Frustrating spins 1 on an 8-site fragment of the face-centred cubic lattice

All 8 sites have spin s = 1. H = Σ J Sᵢ·Sⱼ over 12 bonds:
J = 1 on 1–2, 2–3, 2–5, 4–5, 4–6, 4–7, 5–8
J = x on 1–3, 2–4, 3–5, 5–7, 6–7
As x rises from 0, bound the first point x* at which the ground state's total spin changes.

Bounds are rounded outwards (lower ones down, upper ones up), and the intercepts and slopes of the states' lines are rounded up. Percentages come from the printed bounds.

Write H = A + xB. For x ≤ 0, Lieb–Mattis applies to the sublattices {1,3,5,6,7} and {2,4,8}, of spins 5×1 = 5 and 3×1 = 3, so S = 2. Let E be the lowest energy with S = 2, and F that of the other 8 sectors. Certified diagonalization (<0.1 s) gives, at x = 0:
S | multiplets | energy ≥ | slope ⟨B⟩ ≤
0 | 91 | −8.734 | 2.558
1 | 232 | −8.979 | 3.414
2 | 280 | −9.283 | 4.333
3 | 238 | −8.610 | 4.221
4 | 154 | −7.288 | 4.417
5 | 76 | −4.808 | 4.394
The 3 sectors left out have energy ≥ −1.705.

Split B into solvable pieces, with S(…) summing spins:
  S₃·S(1,5) ≥ −1×(2 + 1) = −3; likewise S₇·S(5,6)
  S₂·S₄ ≥ −1×(1 + 1) = −2
So B ≥ −2×3 − 2 = −8. By Weyl, F ≥ −8.979 − 8x while E's state at x = 0 gives E ≤ −9.282 + 4.333x, so x* ≥ 0.303/12.333 ≥ 0.0245.

E and F are concave, so they lie above their chords and below their states' lines ⟨A⟩ + x⟨B⟩. The spin holds while one of E's lines is under F's chords, and has changed once one of F's lines is under E's chords. A coarse scan first finds the spin changed at x = 0.5, so start there.
x = 0.5: E ≥ −7.642 with line −7.64 − 0.002x, and F ≥ −8.072 (S = 0) with line −7.123 − 1.895x.
  −9.282 + 4.333x minus F's chord is −0.303 at 0 and 0.9565 at 0.5, so x* ≥ 0.5×0.303/1.2595 ≥ 0.12.
  −7.123 − 1.895x minus E's chord is 2.16 at 0 and −0.4285 at 0.5, so x* ≤ 0.5×2.16/2.5885 ≤ 0.42.
x = 0.3: E ≥ −8.073 with line −9.124 + 3.507x, and F ≥ −8.095 (S = 1) with line −8.792 + 2.328x.
  −9.124 + 3.507x minus F's chord is −0.145 at 0 and 0.0231 at 0.3, so x* ≥ 0.3×0.145/0.1681 ≥ 0.258.
  −8.792 + 2.328x minus E's chord is 0.491 at 0 and −0.0206 at 0.3, so x* ≤ 0.3×0.491/0.5116 ≤ 0.288.
x = 0.27: E ≥ −8.1808 with line −9.1738 + 3.6783x, and F ≥ −8.1668 (S = 1) with line −8.8358 + 2.4782x.
  [0, 0.27] is safe: at worst, at 0.27, −8.180 < −8.167.
  −9.1738 + 3.6783x minus F's chord is −0.013859 at 0.27 and 0.02469 at 0.3, so x* ≥ 0.27 + 0.03×0.013859/0.038549 ≥ 0.2807.
  −8.8358 + 2.4782x minus E's chord is 0.014114 at 0.27 and −0.01934 at 0.3, so x* ≤ 0.27 + 0.03×0.014114/0.033454 ≤ 0.2827.
x = 0.284: E ≥ −8.1298 with line −9.1532 + 3.6038x, and F ≥ −8.1326 (S = 1) with line −8.8166 + 2.409x.
  −9.1532 + 3.6038x minus F's chord is −0.013374 at 0.27 and 0.0028792 at 0.284, so x* ≥ 0.27 + 0.014×0.013374/0.0162532 ≥ 0.2815.
  −8.8166 + 2.409x minus E's chord is 0.01463 at 0.27 and −0.002644 at 0.284, so x* ≤ 0.27 + 0.014×0.01463/0.017274 ≤ 0.2819.

So 0.2815 ≤ x* ≤ 0.2819. The width is 0.14% of the lower end, and Weyl's bound reached 8.7% of that end. To first order in x, S = 0 would cross at (−8.734 + 9.283)/(4.333 − 2.558) ≈ 0.309. Classical spins start to cant near 0.268. Further diagonalization finds a ground state with S = 1 at x = 0.283; S = 0 at x = 0.5; S = 1 at x = 1; S = 0 at x = 1.5, 2, 3, 5 and 10.